A two-electron ZnSe quantum dot in a magnetic field

Two electrons move in a continuous plane with ħω₀ = 0.5 meV of parabolic confinement and a perpendicular field of 1 T. ZnSe is modelled by one band with m* = 0.16, dielectric constant 9 and |g*| = 1.1, taking 1 hartree = 27211.4 meV and μ_B = 0.057884 meV/T as exact. Is the ground state a singlet or a triplet?

Bounds on ε, on energies and on the fields at which levels change order are rounded outwards (lower ones down, upper ones up). Percentages come from the printed bounds.

In meV, ½ħω_c = 0.057884 × 1/0.16 = 0.361775, ħω = √(0.5² + 0.361775²) = 0.617156, and the effective hartree is 27211.4 × 0.16/9² = 53.7509. So the relative motion is p² + r²/4 + λ/r with λ = √(53.7509/0.617156) = 9.33244. If λ/r raises its lowest level of angular momentum m by ε, the energy is 0.617156(2 + m + ε) − 0.361775m, less 1.1 × 0.057884 × 1 = 0.063672 for the triplets of odd m. Only m ≥ 0 can win.

In the free state, Bazley gives ε ≥ min(λ/⟨r⟩, 2), and first order ε ≤ λ⟨r⟩/(2m + 1). The tangent 1/r ≥ 3/2a − r²/2a³ leaves an oscillator.
m | ⟨r⟩ | Bazley | a | tangent | first order
0 | √(π/2) | 2.000 | 2.7 | 5.1847 + 1(√0.0517 − 1), so 4.412 | 11.697
1 | (3/2)√(π/2) | 2.000 | 2.9 | 4.8271 + 2(√0.2347 − 1), so 3.796 | 5.849
2 | (15/8)√(π/2) | 2.000 | 3.1 | 4.5157 + 3(√0.3735 − 1), so 3.349 | 4.387
3 | (35/16)√(π/2) | 2.000 | 3.4 | 4.1173 + 4(√0.5251 − 1), so 3.015 | 3.656
4 | (315/128)√(π/2) | 2.000 | 3.6 | 3.8885 + 5(√0.5999 − 1), so 2.761 | 3.199

Now let f be that state times n powers of r. Rayleigh–Ritz gives upper bounds, and the inner projection λ/r ≥ λ|g⟩⟨g|r|g⟩⁻¹⟨g|, on the functions g = (free Hamiltonian − energy)f, gives lower ones.
m | at λ = 0 | simple bounds | n = 8
0 | 1.234 | [3.957, 8.454] | [4.40296, 4.40297]
1 | 1.426 | [3.768, 5.036] | [4.07113, 4.07114]
2 | 1.745 | [3.811, 4.453] | [4.02346, 4.02347]
3 | 1.937 | [3.797, 4.194] | [3.95353, 3.95354]
4 | 2.256 | [3.959, 4.231] | [4.07825, 4.07826]
The tangent at a = 3.8 puts m = 5 above 4.026 even with the Zeeman term, and rises by about 0.14 for each further m. So the ground state is the m = 3 triplet, with the m = 2 singlet 0.06992 to 0.06994 meV higher. Of the listed m, the simple bounds would leave m = 0, 1, 2, 3 and 4 open.

The first five m have these energies at other fields, where a higher m may lie lower.
B (T) | ħω | λ | m = 0 | m = 1 | m = 2 | m = 3 | m = 4
0 | √(0.25 + 0²) = 0.5000 | 10.37 | [3.759, 3.760] | [3.829, 3.830] | [4.021, 4.022] | [4.296, 4.297] | [4.627, 4.628]
0.25 | √(0.25 + 0.09044²) = 0.5081 | 10.29 | [3.804, 3.805] | [3.770, 3.771] | [3.891, 3.892] | [4.065, 4.066] | [4.328, 4.329]
0.5 | √(0.25 + 0.1809²) = 0.5317 | 10.05 | [3.936, 3.937] | [3.800, 3.801] | [3.858, 3.859] | [3.942, 3.943] | [4.149, 4.150]
1.5 | √(0.25 + 0.5427²) = 0.7379 | 8.535 | [5.038, 5.039] | [4.519, 4.520] | [4.386, 4.387] | [4.189, 4.190] | [4.261, 4.262]
2 | √(0.25 + 0.7236²) = 0.8795 | 7.818 | [5.756, 5.757] | [5.056, 5.057] | [4.853, 4.854] | [4.545, 4.546] | [4.584, 4.585]
3 | √(0.25 + 1.085²) = 1.195 | 6.707 | [7.275, 7.276] | [6.227, 6.228] | [5.909, 5.910] | [5.413, 5.414] | [5.417, 5.418]

These selected pairs of levels provably change order:
m | n | between (T) | width/upper end | time
0 and 1 | 2 | not resolved | – | –
0 and 1 | 3 | not resolved | – | –
0 and 1 | 4 | 0.151 and 0.173 | 13% | 0.25 s
0 and 1 | 6 | 0.16730 and 0.16731 | 0.0060% | 0.24 s
1 and 3 | 8 | 0.76002 and 0.76003 | 0.0013% | 0.25 s
1 and 2 | 8 | 0.75990 and 0.75991 | 0.0013% | 0.26 s